A donor and its image at an impenetrable interface

Let r₁ and r₂ be the distances from z = −0.5 and z = 0.5 on the axis. An electron is kept to z > 0, with ψ = 0 on the boundary and H = −½∇² − 0.8/r₁ − 1/r₂ (its own image is neglected), in effective atomic units. Enclose E, the lowest level that is even in y, in the continuum (y, z) plane.

Bounds are rounded outwards (lower ones down, upper ones up), as are the least and greatest ratios before they are added. Gaps come from the printed numbers.

Removing the wall and merging the charges gives E ≥ −162/25. Dropping the image and moving the wall up to the nucleus instead gives E ≤ −2/9.

With ξ, η = (r₁ ± r₂) and ψ = f(ξ)g(η), 2r₁r₂(H − ε)ψ/ψ = α(ξ) + β(η), where
  αf = (1 − ξ²)f″ − ξf′ − (½εξ² + 1.8ξ)f,
  βg = (η² − 1)g″ + ηg′ + (½εη² − 0.2η)g.
For positive f and g that vanish at the wall, min α + min β ≥ 0 proves E ≥ ε, and max α + max β ≤ 0 proves E ≤ ε, since (H − ε)ψ/ψ then has one sign (Barta). Write ε = −p²/0.5. Put t = (ξ − 1)/(ξ + 1) in f and η = 1 − t in g, with derivatives in t from now on. The form f = e^(−pξ)(ξ + 1)^σ u(t), with σ = 0.9/p − 0.5, keeps α bounded. When a quotient's numerator and denominator are expanded in t^j(1 − t)^(n − j), it is a weighted mean of the ratios of their coefficients.

At p = 0.967:
  1870178αu = −(1870178t − 3740356t² + 1870178t³)u″ − (935089 − 9363182.504t + 1194245t²)u′ − (211830.898158 − 55811t)u,
  u = 1,
  α = (−211830.898158 + 55811t)/1870178,
  with ratios −211830.898158/1870178 ≈ −0.1133, −156019.898158/1870178 ≈ −0.0834.
  βg = −(2t − t²)g″ − (1 − t)g′ − (1.135089 − 2.070178t + 0.935089t²)g, and a finite β needs g″(1) = 0,
  g = (1 − t)(328 − 84t + 48t² − 8t³ + 3t⁴) = 328 − 412t + 132t² − 56t³ + 11t⁴ − 3t⁵,
  β = (39.690808 − 17.63414t + 40.911584t² − 49.003268t³ + 10.149037t⁴ + 13.691246t⁵ − 2.805267t⁶)/(328 − 84t + 48t² − 8t³ + 3t⁴),
  with ratios 39.690808/328 ≈ 0.1210, 220.510708/1884 ≈ 0.1170, 548.103004/4548 ≈ 0.1205, 732.117828/5904 ≈ 0.1240, 527.629457/4347 ≈ 0.1214, 200.6/1722 ≈ 0.1165, 35/287 ≈ 0.1220.
Since −0.114 + 0.116 > 0, E ≥ −1.8702.

At p = 0.957:
  101761αu = −(101761t − 203522t² + 101761t³)u″ − (50880.5 − 503424.108t + 63002.5t²)u′ − (14996.562911 − 2669.5t)u,
  u = 55 − t,
  α = (−773930.460105 − 341605.045089t + 60333t²)/[101761(55 − t)],
  with ratios −773930.460105/5596855 ≈ −0.13828, −1889465.965299/11091949 ≈ −0.17035, −1055202.505194/5495094 ≈ −0.19203.
  βg = −(2t − t²)g″ − (1 − t)g′ − (1.115849 − 2.031698t + 0.915849t²)g,
  g = (1 − t)(341 − 86t + 49t² − 8t³ + 3t⁴) = 341 − 427t + 135t² − 57t³ + 11t⁴ − 3t⁵,
  β = (46.495491 − 21.227968t + 43.292862t² − 48.756992t³ + 10.522268t⁴ + 13.421886t⁵ − 2.747547t⁶)/(341 − 86t + 49t² − 8t³ + 3t⁴),
  with ratios 46.495491/341 ≈ 0.13635, 257.744978/1960 ≈ 0.13150, 634.585387/4734 ≈ 0.13405, 842.044596/6148 ≈ 0.13696, 609.161149/4528 ≈ 0.13453, 234.2/1794 ≈ 0.13055, 41/299 ≈ 0.13712.
Since −0.1382 + 0.1372 < 0, E ≤ −1.8316.

Polynomials fitted to flatten α and β do better, and are checked exactly. Numerical solutions guide the fits and each ε. The ranges are taken at ε ≈ E, and gaps are relative to the free level's binding 2 for charge 1.
degree | range of α | range of β | lower | upper | relative gap | seconds
2 | 8.1e-5 | 1.1 | −2.8 | −0.5 | 1.2 | 0.2
3 | 9.2e-6 | 0.032 | −1.878 | −1.814 | 0.032 | 0.1
4 | 1.3e-6 | 0.021 | −1.871 | −1.828 | 0.022 | 0.1
6 | 3.7e-8 | 4.3e-4 | −1.85088 | −1.85001 | 4.4e-4 | 0.2
8 | 1.5e-9 | 1.3e-5 | −1.850472 | −1.850445 | 1.4e-5 | 0.2
11 | 1.9e-11 | 7.5e-8 | −1.85045882 | −1.85045866 | 8.0e-8 | 0.2
α and β approach the separation constants −0.1278 and 0.1278 (uncertified).

Varying the nucleus's z:
nucleus's z | lower | upper
0.35 | −1.4077 | −1.4076
0.45 | −1.7256 | −1.7255
0.5 | −1.8505 | −1.8504
0.7 | −2.1473 | −2.1472